Bounds on ground-state correlations in the extended Hubbard model on the two-leg ladder with flux π at n = 1

Spin-½ electrons move on an infinite one-dimensional lattice with sites A and B in each cell. Each cell's bonds, with the far end's cell offset in brackets, are of two types:
  α: A–A(1), with t = 1, V = 3; B–B(1), with t = −1, V = 3
  β (rungs): A–B, with t = 0.5, V = 1.5
Each site has three bonds.

  H = Σ_bonds [−t T_ij + V q_i q_j] + Σ_sites (U/2) q_i²,

with T_ij = Σ_σ (c†_iσ c_jσ + h.c.) and q_i = n_i − 1. Here U = 16. There is n = 1 electron per site, and e is the ground-state energy per site. What can be proved about ⟨q(A0)²⟩ and ⟨q(A0) q(A1)⟩ and about other local means, in any ground state averaged over the translations and point symmetries of H? Sites are named by position, so B1 is site B of cell 1.

Bounds and proved ranges are rounded outwards (lower ends down, upper ends up). Percentages and ratios come from the printed numbers.

Averaging also over spin rotations and the particle–hole symmetry changes none of the means bounded here. The state's expectation values (moments) have the given density, and obey four more kinds of constraint. Minimizing and maximizing a mean over all symmetric moments that do so is a semidefinite program, whose dual certifies the range. Symmetries may change signs of c, so within a type a hopping on a bond of opposite t counts with a minus sign.

Positivity: ⟨O†O⟩ ≥ 0 for every O on one bond, and for all linear combinations of the following. Operators are taken from windows: those of radius 0 to 6, counted in bonds, around the site A0 hold 1, 4, 8, 12, 16, 20 and 24 sites. The largest supplies c_i; b_i. That of radius 2 supplies S_i; {n_i, n_i²}; c_i c_i; c†_i c_j; c_i c_j; q_i c_j; S_i c_j; c†_i c_j c_j; S_i S_j; S_i c_l; q_i c_l. Here a pair i, j is a bond; l is two bonds from i; b_iσ = (2n_i,−σ − 1)c_iσ; S is the spin. Adjoints and all spin components are included. Positivity is also imposed for all O on the sites A0 B0 A1 B1. These involve 822 moments and give e ≥ −0.2438.

Energy: a ground state lies below every trial state. Uncorrelated sites, filled at random so as to minimize just the on-site terms, have energy 0. A Hartree–Fock state in a doubled cell (local spins up to 0.49, hardly any net spin) gives e ≤ −0.1699. Matrix-product states of bond dimension 16, 40 and 100 give e ≤ −0.2117, −0.2192 and −0.2205. So the moments' energy is held below −0.2205.

Stationarity: ⟨[H, O]⟩ = 0 for every number-conserving O. A search among O of low degree gave 15 independent equations with no new moments, raising the bound to −0.2425.

Stability: the state is a ground state of H − μN for some chemical potential μ, so ⟨O†[H − μN, O]⟩ ≥ 0. This is imposed for linear combinations of one-site operators from the window of radius 2. Particle–hole symmetry allows μ = 0, so they may add or remove particles. For Hermitian O it is the sum rule ⟨[O, [H, O]]⟩ ≥ 0:
  O = q(A0) gives 0.5⟨T(A0,B0)⟩ + 2⟨T(A0,A1)⟩ ≥ 0.

The table has the proved ranges as constraints are added, and then as some are weakened again.
constraints | ⟨q(A0)²⟩ | ⟨q(A0) q(A1)⟩ | seconds
single bonds and energy | 0.0021 to 0.5350 | −0.5350 to 0.0287 | 0.1
positivity and energy | 0.0180 to 0.0639 | −0.0352 to −0.0077 | 6
+ stationarity | 0.0295 to 0.0458 | −0.0244 to −0.0129 | 7
+ stability | 0.0295 to 0.0458 | −0.0244 to −0.0129 | 7
all four, with the mean-field ceiling −0.1699 | 0.0215 to 0.0599 | −0.0366 to −0.0075 | 8
no energy ceiling | 0.0000 to 0.1713 | −0.1506 to 0.0016 | 8
no energy ceiling and no stability | 0.0000 to 1.0000 | −0.9569 to 1.0000 | 6
For ⟨q(A0)²⟩, stationarity narrows the range by 64%. With no ceiling it is 11 times as wide, and there stability cuts 83% of the range. For ⟨q(A0) q(A1)⟩, stationarity narrows the range by 58%. With no ceiling it is 13 times as wide, and there stability cuts 92% of the range.

With all constraints, and P_ij = c†_i↑ c†_i↓ c_j↓ c_j↑ + h.c., the proved ranges are these, beside uncertified values.
mean | bonds apart | proved range | best trial state | mean field
⟨q(A0)²⟩ | 0 | 0.0295 to 0.0458 | 0.0323 | 0.0255
⟨T(A0,A1)⟩ | 1 | 0.370 to 0.477 | 0.402 | 0.303
⟨T(A0,B0)⟩ | 1 | 0.009 to 0.270 | 0.124 | 0.138
⟨S(A0)·S(A1)⟩ | 1 | −0.457 to −0.325 | −0.414 | −0.246
⟨S(A0)·S(B0)⟩ | 1 | −0.471 to 0.204 | −0.166 | −0.239
⟨S(A0)·S(A2)⟩ | 2 | −0.083 to 0.237 | 0.169 | 0.237
⟨S(A0)·S(B1)⟩ | 2 | −0.266 to 0.234 | 0.128 | 0.237
⟨S(A0)·S(A3)⟩ | 3 | −0.467 to 0.250 | −0.136 | −0.237
⟨q(A0) q(A1)⟩ | 1 | −0.0244 to −0.0129 | −0.0149 | −0.0115
⟨q(A0) q(B0)⟩ | 1 | −0.012 to 0.005 | −0.002 | −0.002
⟨q(A0) q(A2)⟩ | 2 | −0.009 to 0.010 | −0.0001 | −0.00007
⟨q(A0) q(B1)⟩ | 2 | −0.007 to 0.009 | 0.00005 | 0.000
⟨q(A0) q(B2)⟩ | 3 | −0.012 to 0.012 | −0.00004 | 0.000
⟨P(A0,B0)⟩ | 1 | −0.007 to 0.011 | 0.002 | 0.002
⟨P(A0,A1)⟩ | 1 | 0.010 to 0.022 | 0.015 | 0.011
⟨P(A0,B1)⟩ | 2 | −0.011 to 0.011 | −0.00009 | 0.000

The sign of the spin correlation is antiferromagnetic for ⟨S(A0)·S(A1)⟩, and left open for ⟨S(A0)·S(B0)⟩, ⟨S(A0)·S(A2)⟩, ⟨S(A0)·S(B1)⟩ and ⟨S(A0)·S(A3)⟩. The ranges prove, for instance, ⟨T(A0,A1)⟩ > ⟨T(A0,B0)⟩ and ⟨q(A0) q(B0)⟩ > ⟨q(A0) q(A1)⟩. They exclude the mean-field value of ⟨q(A0)²⟩, ⟨T(A0,A1)⟩, ⟨S(A0)·S(A1)⟩, ⟨S(A0)·S(B1)⟩ and ⟨q(A0) q(A1)⟩. The energy itself is known to 10% of the 0.2205 gained over the uncorrelated sites: −0.2425 ≤ e ≤ −0.2205.